A ground-state bootstrap for the cluster–Ising chain in a field

Each site n ∈ ℤ has a spin ½, with Pauli matrices Xₙ, Yₙ, Zₙ, and

H = Σₙ [−XₙZₙ₊₁Xₙ₊₂ − 0.5 XₙXₙ₊₁ + 1.5 Zₙ].

Without a trial state, bound ⟨ZₙZₙ₊₁⟩ and the energy per site, e, in every translation-invariant ground state.

Bounds are rounded outwards (lower ones down, upper ones up). Widths and percentages come from the printed bounds.

A ground state is stationary and no local operator A can lower its energy, so ⟨[H, A]⟩ = 0 and ⟨A†[H, A]⟩ ≥ 0. Here

[H, Xₙ] = 2i(1.5Yₙ − Xₙ₋₁YₙXₙ₊₁),
[H, Yₙ] = 2i(−1.5Xₙ − 0.5Xₙ₋₁Zₙ − 0.5ZₙXₙ₊₁ − Xₙ₋₂Zₙ₋₁Zₙ + Xₙ₋₁XₙXₙ₊₁ − ZₙZₙ₊₁Xₙ₊₂),
[H, Zₙ] = 2i(0.5Xₙ₋₁Yₙ + 0.5YₙXₙ₊₁ + Xₙ₋₂Zₙ₋₁Yₙ + YₙZₙ₊₁Xₙ₊₂).

A semidefinite program over locally translation-invariant density matrices on four spins gives only ⟨ZₙZₙ₊₁⟩ ≥ −1. Each line adds one equation, or the real part of one inequality, rescaled and with its strings translated to the origin. It was picked for its gain and brevity, from up to 12 violated ones tried at that step. Its value at the previous optimum and the program's new bound follow. Any last steps that gained almost nothing are left out.
- A = 2X₁ − iY₁ − X₁Z₂: ⟨6Z₁ − 2X₁X₂ − Y₁Y₂ − 6Z₁Z₂ − 4X₁X₃ − 8X₁Z₂X₃⟩ ≤ −6 (was 6.00), and now ⟨ZₙZₙ₊₁⟩ ≥ −0.351.
- A = X₁Y₂: ⟨Z₁ + X₁X₂ − 3Y₁Y₂ + X₁Z₂X₃ + 2X₁Z₂Z₃X₄⟩ = 0 (was −0.57), and now ⟨ZₙZₙ₊₁⟩ ≥ −0.341.

Starting afresh from ⟨ZₙZₙ₊₁⟩ ≤ 1:
- A = 2X₁X₂ − iX₁Y₂ − iY₁X₂: ⟨24Z₁ − 2X₁X₂ + Y₁Y₂ + 12Z₁Z₂ − 8X₁X₃ − 12X₁Z₂X₃⟩ ≤ −12 (was 12.00), and still ⟨ZₙZₙ₊₁⟩ ≤ 1.
- A = X₁Y₂: ⟨Z₁ + X₁X₂ − 3Y₁Y₂ + X₁Z₂X₃ + 2X₁Z₂Z₃X₄⟩ = 0 (was −1.00), and now ⟨ZₙZₙ₊₁⟩ ≤ 0.980.
- A = Z₂ + X₁X₂ − iY₁X₂: ⟨13Z₁ − 5X₁X₂ + 3Y₁Y₂ + 8Z₁Z₂ − 4X₁X₃ − 4X₁X₂Z₃ − 11X₁Z₂X₃ + 2X₁Z₂Z₃X₄⟩ ≤ −6 (was −5.32), and now ⟨ZₙZₙ₊₁⟩ ≤ 0.969.

Starting afresh from e ≤ 1.806:
- A = X₁X₂ − 2iX₁Y₂ − Y₁Y₂: ⟨24Z₁ − 5X₁X₂ + 12Z₁Z₂ − 4X₁X₃ − 12X₁Z₂X₃ − 2Z₁X₂X₃ − 4Z₁X₂Z₃X₄⟩ ≤ −12 (was 38.88), and now e ≤ 0.212.
- A = X₂ − iY₂ + iZ₁Y₂: ⟨3Z₁ − 4X₁X₂ − 6Z₁Z₂ − 14X₁Z₂X₃ + 2Z₁X₂X₃ + 4Z₁X₂Z₃X₄⟩ ≤ −6 (was 10.39), and now e ≤ −0.409.
- A = 2X₁ − iY₁ + Z₁X₂: ⟨10Z₁ − 3X₁X₂ − 3Y₁Y₂ − 3X₁X₃ − 7X₁Z₂X₃ + 2X₁Z₂X₄ + 2X₁Z₂Z₃X₄⟩ ≤ −7 (was −4.13), and now e ≤ −0.537.

The state may be averaged over complex conjugation and over the Pauli strings that commute with H, which settles many equations. With the remaining ones that fit the window (for single strings A within it), and the inequalities of all A on k adjacent spins, the bounds are as follows. Widths are those of e, relative to the estimate |e| ≈ 1.70285 from the trial state below.

spins | k | equations | ⟨ZₙZₙ₊₁⟩ | e | width / |e| | time
3 | 1 | 0 | −0.529 to 1 | −1.871 to −0.573 | 76% | 0.04 s
4 | 2 | 2 | −0.114 to 0.966 | −1.806 to −1.271 | 31% | 0.08 s
5 | 3 | 14 | 0.279 to 0.908 | −1.764 to −1.529 | 14% | 0.6 s
6 | 3 | 68 | 0.359 to 0.856 | −1.732 to −1.548 | 11% | 7 s

A matrix-product state of bond dimension 32 has ⟨ZₙZₙ₊₁⟩ = 0.7646 and proves e ≤ −1.70285. On six spins:

conditions | ⟨ZₙZₙ₊₁⟩
equations only | −0.745 to 0.856
equations, k = 1 | −0.087 to 0.856
equations, k = 2 | 0.124 to 0.856
equations, k = 3 | 0.359 to 0.856
e ≤ −1.70285 only | 0.494 to 0.875
equations, k = 3, e ≤ −1.70285 | 0.619 to 0.793

The interval from commutators, of width 0.497, is 1.3 times wider than the one from the trial energy, of width 0.381. On six spins positivity alone gives e ≥ −1.732, and commutators add nothing to these digits. Without a trial state, the best bounds are 0.359 ≤ ⟨ZₙZₙ₊₁⟩ ≤ 0.856 and −1.732 ≤ e ≤ −1.548. They come from the first table's row for six spins. The programs' certificates are not printed.